The kinetic energy of the quartet As atom from density matrices under an energy cap

As is a free atom. Ĥ is the Coulomb Hamiltonian of 5 electrons (28 more are frozen) in 9 orbitals: 4s² 4p³ of Hartree–Fock (ROHF) in cc-pVDZ, and the 5 virtual combinations with the largest summed exchange integrals with them. Its rounded integrals define a finite-basis problem, not the continuum one. Energies are in mEh, with totals counted from E(ROHF) = −2234.166 Eh. The spin-averaged Fock levels are 4s −685, 4p −149 and 4d 667. Percentages are uncertified weights of vectors in excitations i → a of the ROHF determinant (only the largest are listed).

ψ is the lowest of 138 ⁴Au states (in D₂h), and A is the kinetic energy, ½Σp² over the 5 active electrons (in Eh). Operators are projected on these states. Enclose ⟨A⟩ in ψ by semidefinite programs over the 288 elements of the spin-averaged one- and two-electron density matrices, given the electron number N, the spin S and an upper bound U on the energy. Only the mean of S² is imposed, which is weaker than working in the state of largest S_z. Bounds are rounded outwards. Widths are taken from the printed bounds; other table entries, intermediate steps and diagnostics use unrounded values.

The one-electron matrix of A has the rounded eigenvalues 1.633 (×3), 2.169 (×5), 2.495. Filling the unrounded ones from either end with 4 up spins and 1 down spin gives A₋ = 8.7 ≤ A ≤ A₊ = 11.5. Shell by shell, ROHF gives 2×2.495 (4s) + 3×1.633 (4p) ≈ 9.89. Every state has ⟨O†O⟩ ≥ 0 for O ~ aa (D), a†a† (Q) and a†a (G), and ⟨O†O + OO†⟩ ≥ 0 for aaa (T1) and a†aa (T2). For O ~ a†a that keep its spin and spatial symmetry, the eigenstate ψ also obeys 3 Brillouin equations ⟨[Ĥ, O]⟩ = 0 (B) and, being the lowest, stability, ⟨[O†, [Ĥ, O]]⟩ ≥ 0 (St). So ⟨A⟩ lies between the extremes of A over all density matrices that pass these tests and have ⟨Ĥ⟩ ≤ U; no gap is needed. With U = −53.01, from full CI, verified dual solutions give these intervals, whose widths are in units of 0.00514, the distance from ROHF's 9.88916 to the uncertified true 9.88402:
conditions | largest block | seconds | energy ≥ | ⟨A⟩ | width
D and occupations ≤ 2 | 12 | 0.15 | −661 | [9.00, 10.49] | 290
DQ | 12 | 0.18 | −271 | [9.23, 10.26] | 200
DQG | 15 | 0.25 | −68 | [9.78, 9.92] | 27
DQG + B | 15 | 0.25 | −68 | [9.78, 9.92] | 27
DQG + T1 + T2 | 105 | 6.1 | −55.7 | [9.856, 9.898] | 8.2
DQG + T1 + T2 + B | 105 | 4.9 | −55.7 | [9.856, 9.898] | 8.2

B removes under 3% of the DQG width. It cannot raise the energy bound, since the relaxed set is closed under orbital rotations. T1 and T2 take the distance from that bound to U from 14.99 to 2.69, for which a square-root law predicts a width of 0.14×√(2.69/14.99) ≈ 0.059; it is 0.042. Keeping occupations between 0 and 2, DQG + B gives [9.51, 10.01] without D, [9.73, 9.92] without Q and [9.23, 10.26] without G.

On states of this N and S, with the squares O†O sorted by O's spin, the DQG certificates read, with rounded multipliers, A − 9.78 ⪰ 0.00323(U − Ĥ) + squares, whose mean in ψ includes 25% from singlet G, 24% from singlet Q and 19% from singlet D; and 9.92 − A ⪰ 0.00163(U − Ĥ) + squares, whose mean in ψ includes 44% from singlet D, 36% from singlet G and 18% from triplet D. DQG's extreme one-electron density matrices (uncertified) differ most in:
element | of A | at the minimum | in ψ | at the maximum
4s | 2.495 | 1.837 | 1.963 | 1.969
4p (one orbital) | 1.633 | 1.031 | 0.996 | 0.980
4d (one orbital) | 2.169 | 0.014 | 0.010 | 0.018
4s–4d | 0 | 0.000 | 0.000 | 0.000
The minimum has a violated doublet T2 condition, led by a†(4p) a(4p) a(4s). The maximum has a violated doublet T2 condition, led by a†(4p) a(4p) a(4s).

Looser caps give these intervals, beside the extremes over genuine states under the same cap:
cap U | all ⁴Au states (uncertified) | DQG | DQG + B | DQG + B + St
none | – | [8.56, 11.50] | [8.56, 11.50] | [8.56, 11.50]
0 (ROHF) | [9.84, 9.96] | [9.63, 9.98] | [9.63, 9.98] | [9.63, 9.98]
−52.1 (CISD) | [9.878, 9.890] | [9.78, 9.92] | [9.78, 9.92] | [9.78, 9.92]
−53.01 (full CI) | [9.88366, 9.88438] | [9.78, 9.92] | [9.78, 9.92] | [9.78, 9.92]

Every interval contains the ROHF value, 9.8892, so the direction of the correlation shift is not decided.